Bounds along a uniform stretch of BH₂⁵⁺ (isosceles triangle with apex angle 120°)

Two electrons move in the continuum around fixed nuclei: H(1) and H(2) are each a distance R from B, at an angle of 120°. In atomic units Ĥ = h₁ + h₂ + 1/r₁₂ + 10.5773…/R, with h = −∇²/2 − 1/r_H(1) − 5/r_B − 1/r_H(2), and the last term of Ĥ is the Coulomb energy among the centres. The point group is C2v, with H(1) at (0, 0.87, −0.36)R, B at (0, 0, 0.14)R and H(2) at (0, −0.87, −0.36)R. Enclose the lowest singlet and triplet at R = 0.6, 1 and 2, and the two-electron levels between those sizes.

Bounds are rounded outwards (lower ones down, upper ones up), with a²L rounded down and the tangents' coefficients up. Gaps come from the printed numbers.

Certified lower bounds on the lowest few levels of h are:

R | 1a₁ | 2a₁ | 1b₂ | 1b₁
0.6 | −15.835 | −5.786 | −6.079 | −5.286
1 | −14.506 | −5.316 | −5.360 | −4.762
2 | −13.504 | −4.288 | −4.228 | −4.073

The electrons' repulsion is positive, so filling those levels gives a lower bound, called bare. Bazley's bound restores part of the repulsion, by the Cauchy–Schwarz inequality 1/r₁₂ ≥ (Q r₁₂ Q)⁻¹ on a set Q of orbital pairs. Correlated Gaussians give the upper bound. If that lies below Bazley's bound ρ on the next level of the same symmetry (or a later one, if several are treated together), their residual, weighted by the inverse kinetic energy, gives a third lower bound (Temple and Lehmann). The lowest singlet has no node and so is totally symmetric, while for other spins the lower bounds are taken over every symmetry and Gaussians are tried in the likeliest. The leading configurations' weights are uncertified. These first tables omit the Coulomb energy among the centres, and give in brackets the gap to the upper bound as a share of the trial function's mean electron repulsion W.

R | lowest singlet found | W | bare | Bazley | ρ | best enclosure
0.6 | ¹A₁ (1a₁)² 99% | 2.843 | −31.670 | −28.869 (6.8%) | −20.188 | [−28.6768444, −28.6768096] (0.0012%)
1 | ¹A₁ (1a₁)² 98% | 2.812 | −29.012 | −26.273 (8.2%) | −18.611 | [−26.0420933, −26.0420783] (0.00053%)
2 | ¹A₁ (1a₁)² 98% | 2.814 | −27.008 | −24.232 (7.1%) | −16.771 | [−24.0316856, −24.0316412] (0.0016%)

R | lowest triplet found | W | bare | Bazley | ρ | best enclosure
0.6 | ³B₂ 1a₁ 1b₂ 99% | 1.260 | −21.914 | −20.621 (1.3%) | −17.9 | [−20.6053375, −20.6052452] (0.0073%)
1 | ³A₁ 1a₁ 2a₁ 97% | 1.016 | −19.866 | −18.768 (1.4%) | −17.99 | [−18.754482, −18.754050] (0.043%)
2 | ³A₁ 1a₁ 2a₁ 92%, 1a₁ 3a₁ 4% | 0.848 | −17.792 | −16.878 (1.2%) | −16.469 | [−16.868653, −16.867974] (0.080%)

The other symmetries are above −20.393380 at R = 0.6 and above −18.729699 at 1, so ³B₂ and ³A₁ cross between those sizes.

R | triplet − singlet with Bazley's bounds | with the best
0.6 | [8.0558096, 8.2637548] | [8.0714721, 8.0715992]
1 | [7.2740783, 7.518950] | [7.2875963, 7.2880433]
2 | [7.1536412, 7.364026] | [7.1629882, 7.1637116]

Scaling lengths by R turns R²Ĥ into a kinetic energy plus R times a fixed potential, so for the total energy R²E is concave. At each size a, adding the centres' unrounded energy gives totals L ≤ E ≤ U. Chords of a²L bound R²E from below, and the trial function, of kinetic energy T, gives the tangent a²T + a(U − T)R from above. U is raised by 0.0001, which covers the rounding of T for R ≥ a/2.

a | singlet [L, U] | T | a²L | tangent | halfway to the next size
0.6 | [−11.0480, −11.0477] | 22.3567 | −3.9773 | 8.0485 − 20.0426R | E(0.8) ∈ [−15.2, −12.4]
1 | [−15.4648, −15.4646] | 22.0087 | −15.4648 | 22.0087 − 37.4733R | E(1.5) ∈ [−20.1, −15.2]
2 | [−18.7431, −18.7428] | 22.0288 | −74.9724 | 88.1152 − 81.5432R | —

a | triplet [L, U] | T | a²L | tangent | halfway to the next size
0.6 | [−2.9765, −2.9762] | 16.6625 | −1.0716 | 5.9985 − 11.7832R | E(0.8) ∈ [−7.3, −5.3]
1 | [−8.1772, −8.1765] | 15.7432 | −8.1772 | 15.7432 − 23.9197R | E(1.5) ∈ [−12.2, −8.9]
2 | [−11.5800, −11.5791] | 14.5934 | −46.3200 | 58.3736 − 52.3450R | —